Weighted clusters for the spin-1 bilinear-biquadratic model on a 3/8-depleted body-centred cubic lattice, J = (0.2, 1), b = 0.2

Spins 1 sit on an infinite body-centred cubic lattice with 3/8 of its sites removed. Its 3D cell has five sites (A1, A2, B1, B2, C), and B1(−1,−1,−1) is B1 shifted by (−1,−1,−1) cells. Each cell's twelve bonds form two symmetry classes:
class 1, J₁ = 0.2: A1–B1, A1–B1(−1,−1,−1), A1–B2, A1–B2(0,1,0), A2–B1, A2–B1(0,−1,0), A2–B2, A2–B2(1,1,1) (making sheets)
class 2, J₂ = 1: A1–C, A1–C(−1,0,0), A2–C, A2–C(0,0,1) (making sheets)
H = Σ J [Sᵢ·Sⱼ + b (Sᵢ·Sⱼ)²] counts each bond once, with b = 0.2 and ħ = 1. Bound the ground-state energy per site, e.

Bounds are rounded outwards (lower ones down, upper ones up). Unless stated otherwise, gaps and percentages come from the printed numbers.

Let c₁, c₂ be the means of ⟨S·S⟩ over each class and q₁, q₂ those of ⟨(S·S)²⟩ over each class. Then e = 0.32 c₁ + 0.8 c₂ + 0.064 q₁ + 0.16 q₂. One bond has S·S = −2, −1, 1 at total spin 0, 1, 2, with levels −0.24, −0.16, 0.24 in class 1; −1.2, −0.8, 1.2 in class 2. Term by term, e ≥ −(8/5) × 0.24 − (4/5) × 1.2 = −1.3440.

Any state bounds e from above. These repeat a unit along the given cell vectors, perhaps with commuting or disjoint gates on top, so that interval arithmetic can evaluate them on the infinite lattice.
optimized unit | repeated by | e ≤
five unentangled spins | (1,0,0) (0,1,0) (0,0,1) | −0.672 + 10⁻⁶
one 10-site and five 1-site clusters | (1,1,2) (1,0,−1) (0,1,0) | −0.7468
one 10-site and five 1-site clusters joined by four 3-site gates | (1,1,0) (1,−1,1) (0,1,1) | −0.7897

For Anderson's cluster bound, spread one cell's total couplings, 1.6 for c₁, 4 for c₂, 0.32 for q₁ and 0.8 for q₂, over the matching terms in a cluster, to make an operator W. Averaged over its symmetry copies, ⟨W⟩ = 5e in the ground state, so e ≥ λ/5 for its lowest eigenvalue λ. The weights can be tuned, and other terms added with weights that cancel over equivalent places, since neither changes that average. These are six of 46 clusters tried with tuned weights, each the best trade-off of bound and simplicity in its size range, except V, picked as a weaker contrast:
I, a class-2 bond with two of its eight neighbours: A1, C, B1, B2
II, a class-2 bond with three of its eight neighbours: A1, C, C(−1,0,0), B1, B2
III, A1 with its six neighbours: A1, C, C(−1,0,0), B1, B2, B2(0,1,0), B1(−1,−1,−1)
IV, a class-2 bond with six of its eight neighbours: A1, C, A2, C(−1,0,0), B1, B2, B2(0,1,0), B1(−1,−1,−1)
V, a class-1 square with four of its twelve neighbours: A1, B1, A2(0,1,0), B2(0,1,0), C, C(−1,0,0), C(0,1,0), C(0,1,1)
VI, a class-2 bond with seven of its eight neighbours and one further site: A1, C, A2, A2(0,0,−1), C(−1,0,0), B1, B2, A2(−1,0,−1), B2(0,1,0), B1(−1,−1,−1)

The table has certified lower bounds on e, with the number of free weights in brackets. The gap is from a row's best bound to the best trial state's energy, relative to 1.0884, that state's depth below the infinite-temperature energy 112/375.
cluster | sites | bonds by class | equal weights | tuned weights | added pair terms | added four-site terms | gap | seconds
I | 4 | 2+1 | −1.0618 | none free | none free | none free | 25% | <0.1
II | 5 | 2+2 | −0.9290 | −0.9290 (2) | none free | none free | 13% | 0.1
III | 7 | 4+2 | −0.9074 | none free | none free | none free | 11% | <0.1
IV | 8 | 6+3 | −0.9277 | −0.8964 (8) | −0.8896 (14) | −0.8894 (41) | 9.2% | 2
V | 8 | 4+4 | −0.9261 | none free | none free | none free | 13% | <0.1
VI | 10 | 8+5 | −0.9181 | −0.8736 (14) | −0.8677 (26) | not run | 7.2% | 33
On VI, tuned weights close 35% of the gap from −0.9181 and added pair terms 4.6%. The 7 sites of III beat the 8 of V by 0.0187.

Number the sites of VI from 1 to 10. Each row's terms share its weight evenly.
for | terms | equal weight | mean in a ground state of that W | tuned weight
c₁ | 1–6, 1–7 | 0.4 | −1.020 | 0.84
c₁ | 1–9, 1–10 | 0.4 | −1.017 | 0.84
c₁ | 3–6, 3–7 | 0.4 | −1.253 | −0.04
c₁ | 8–9, 8–10 | 0.4 | −1.176 | −0.04
c₂ | 1–2 | 0.8 | −1.137 | 1.49
c₂ | 1–5 | 0.8 | −1.303 | 1.16
c₂ | 2–3 | 0.8 | −1.317 | 0.56
c₂ | 2–4 | 0.8 | −1.419 | 0.6
c₂ | 5–8 | 0.8 | −1.482 | 0.19
q₁ | 1–6, 1–7 | 0.08 | 1.998 | 0.13
q₁ | 1–9, 1–10 | 0.08 | 1.999 | 0.15
q₁ | 3–6, 3–7 | 0.08 | 2.239 | 0.02
q₁ | 8–9, 8–10 | 0.08 | 2.125 | 0.02
q₂ | 1–2 | 0.16 | 2.075 | 0.24
q₂ | 1–5 | 0.16 | 2.239 | 0.22
q₂ | 2–3 | 0.16 | 2.281 | 0.13
q₂ | 2–4 | 0.16 | 2.452 | 0.15
q₂ | 5–8 | 0.16 | 2.543 | 0.06
Equal weights let c₂ be −1.482 on 5–8 but −1.137 on the equivalent 1–2. Tuning gives these two terms the weights 0.19 and 1.5, and both means become −1.300 in a mixture of the tuned W's lowest states. For total Sᶻ = 0, 1, 2, 3, 4, W's lowest levels are −4.3678, −4.3678, −4.3678, −4.3489, −4.2546, and no other sector goes below the least of them. With these rounded weights, interval Cholesky factorization proves W ≥ −4.3678, so e ≥ −0.8736.

That optimum still tells apart operators that the lattice makes equivalent. Added terms equalize the sets (a), (b) and (c) in turn, each the best of up to four tried, using three of the twelve further free weights.
set | added terms | mean just before its turn | weight
(a) | S·S on 2–8 | −0.863 | 0.051
(a) | S·S on 3–5 | −1.056 | −0.051
(b) | S·S on 2–6, 2–7 | 0.886 | −0.243
(b) | S·S on 5–9, 5–10 | 0.940 | 0.243
(c) | S·S on 2–9, 2–10 | 0.912 | −0.206
(c) | S·S on 5–6, 5–7 | 0.960 | 0.206
The 18 earlier weights are now 0.836, 0.838, −0.06, −0.014, 1.597, 0.915, 0.708, 0.767, 0.013, 0.134, 0.138, 0.035, 0.013, 0.285, 0.14, 0.167, 0.191, 0.017. With this rounding, W ≥ −4.3395, so e ≥ −0.8679, a gain of 0.0057. With unrounded weights, the three steps bring 31.7%, 48.7% and 19.6% of the gain. The table's −0.8677 comes from a separate certificate, with all 26 free weights tuned to seven decimals.

The best lower bound is the table's entry for VI with added pair terms, whose certificate isn't printed. So −0.8677 ≤ e ≤ −0.7897, which is 0.1177 to 0.1957 below the unentangled state's −0.672. Diagonalizing 10 sites with periods (1,1,0) (1,0,1) (0,1,1) gives an uncertified −0.8488.
uncertified mean | optimum of cluster VI | best trial state | difference × coefficient in e
c₁ | −1.0336 | −0.9557 | 0.0249
c₂ | −1.2854 | −1.1937 | 0.0734
q₁ | 2.0131 | 1.9551 | −0.0037
q₂ | 2.2665 | 2.1621 | −0.0167
The last column adds up to 0.0779, which differs from cluster VI's gap of 0.0780 owing to rounding.

Retuning cluster IV, without added terms, at other values of b gives these bounds, beside its uncertified means:
b | e ≥ | c₁ | c₂ | q₁ | q₂
−0.4 | −2.4776 | −0.85 | −1.40 | 1.89 | 2.64
−0.2 | −1.9378 | −0.88 | −1.40 | 1.91 | 2.58
0 | −1.4090 | −0.91 | −1.40 | 1.91 | 2.50
0.4 | −0.4099 | −0.89 | −1.32 | 1.88 | 2.15
0.6 | −0.0157 | −0.50 | −1.03 | 1.52 | 1.41
1 | 0.5300 | −0.22 | −0.82 | 1.26 | 1.06
Used as a trial state at another b, the original ground state has energy e + (0.32 q₁ + 0.8 q₂)(b − 0.2), which can't be below that row's bound. Since e ≤ −0.7897, b = 0.6 gives 0.32 q₁ + 0.8 q₂ ≥ (−0.0157 + 0.7897)/0.4 ≥ 1.935 and b = −0.4 gives 0.32 q₁ + 0.8 q₂ ≤ (−2.4776 + 0.7897)/(−0.6) ≤ 2.814.